The critical coupling of a confined well in two dimensions

A particle in two dimensions is kept in r < 1, with ∂ψ/∂n = −4ψ at r = 1. It has H = p² − λv, with ħ = 1 and v = 1/r − 1. Enclose the coupling λ₁ above which it has a negative level.

Bounds are rounded outwards (lower ones down, upper ones up), and β is rounded up. Gaps and percentages come from the rounded numbers as printed.

The lowest state f is radial. Here ∇²f = f″ + f′/r, with weight r. The wall sets f′(1) = −4f(1). Let G invert f ↦ −∇²f; here Grⁿ = ((n + 6)/4 − rⁿ⁺²)/((n + 2)²). Then 1/λ₁ is the top eigenvalue of the positive Birman–Schwinger operator K = Gv. The trace of K is (Gv)(0) = 5/4 − 3/8 = 7/8, so λ₁ ≥ 8/7 > 1.14285.

For f > 0 and g = Kf, −∇²g = vf, so Barta's inequality and the Rayleigh quotient of g give inf f/g ≤ λ₁ ≤ ∫vfg/∫vg². Integrals use ∫rⁿ = 1/(n + 2) with the weight.

With f = 1, vf = 1/r − 1 and g = (1/8)h, where h = 7 − 8r + 2r².
  (7 − 8r + 2r²)(f/g − 8/7) = 64r/7 − 16r²/7 = r(64/7 − 16r/7) ≥ 0
  ∫vfh = 7 − 15/2 + 10/3 − 1/2 = 7/3
  ∫vh² = 49 − 161/2 + 68 − 31 + 36/5 − 2/3 = 361/30
So λ₁ ≥ 8/7 > 1.14285 and λ₁ ≤ 8·(7/3)/(361/30) = 560/361 < 1.55125.

With f = 7 − 8r + 2r², vf = 7/r − 15 + 10r − 2r² and g = (1/72)h, where h = 347 − 504r + 270r² − 80r³ + 9r⁴.
  (347 − 504r + 270r² − 80r³ + 9r⁴)(f/g − 29/20) = 17/20 + 774r/5 − 495r²/2 + 116r³ − 261r⁴/20 = r(1 − r)[(1 − r)(899/10 − 261r/20) + 1093/20] + 41r/4 + 17/20 ≥ 0
  ∫vfh = 2429 − 8733/2 + 12920/3 − 2586 + 4971/5 − 1475/6 + 250/7 − 9/4 = 237299/420
  ∫vh² = 120409 − 470185/2 + 263724 − 192269 + 487466/5 − 35343 + 9076 − 3175/2 + 169 − 81/10 = 265711/10
So λ₁ ≥ 29/20 = 1.45 and λ₁ ≤ 72·(237299/420)/(265711/10) < 1.53099.

By the trace, K's other eigenvalues are at most 7/8 − 1859977/2847588 ≤ 0.23 = β. This f has ∫vf² = 49 − 161/2 + 68 − 31 + 36/5 − 2/3 = 361/30, and Temple's inequality for K gives λ₁ ≥ (∫vfg − β∫vf²)/(∫vg² − β∫vfg) = (237299/30240 − 0.23·(361/30))/(265711/51840 − 0.23·(237299/30240)) > 1.52963.

So 1.52963 ≤ λ₁ ≤ 1.53099, a gap of 0.089% of λ₁ itself. Numerically (uncertified) λ₁ ≈ 1.530545. On the same scale the lower bounds 1.14285, 1.14285, 1.45000 and 1.52963 miss it by 25%, 25%, 5.3% and 0.060%, and the upper bounds 1.55125 and 1.53099 by 1.4% and 0.029%.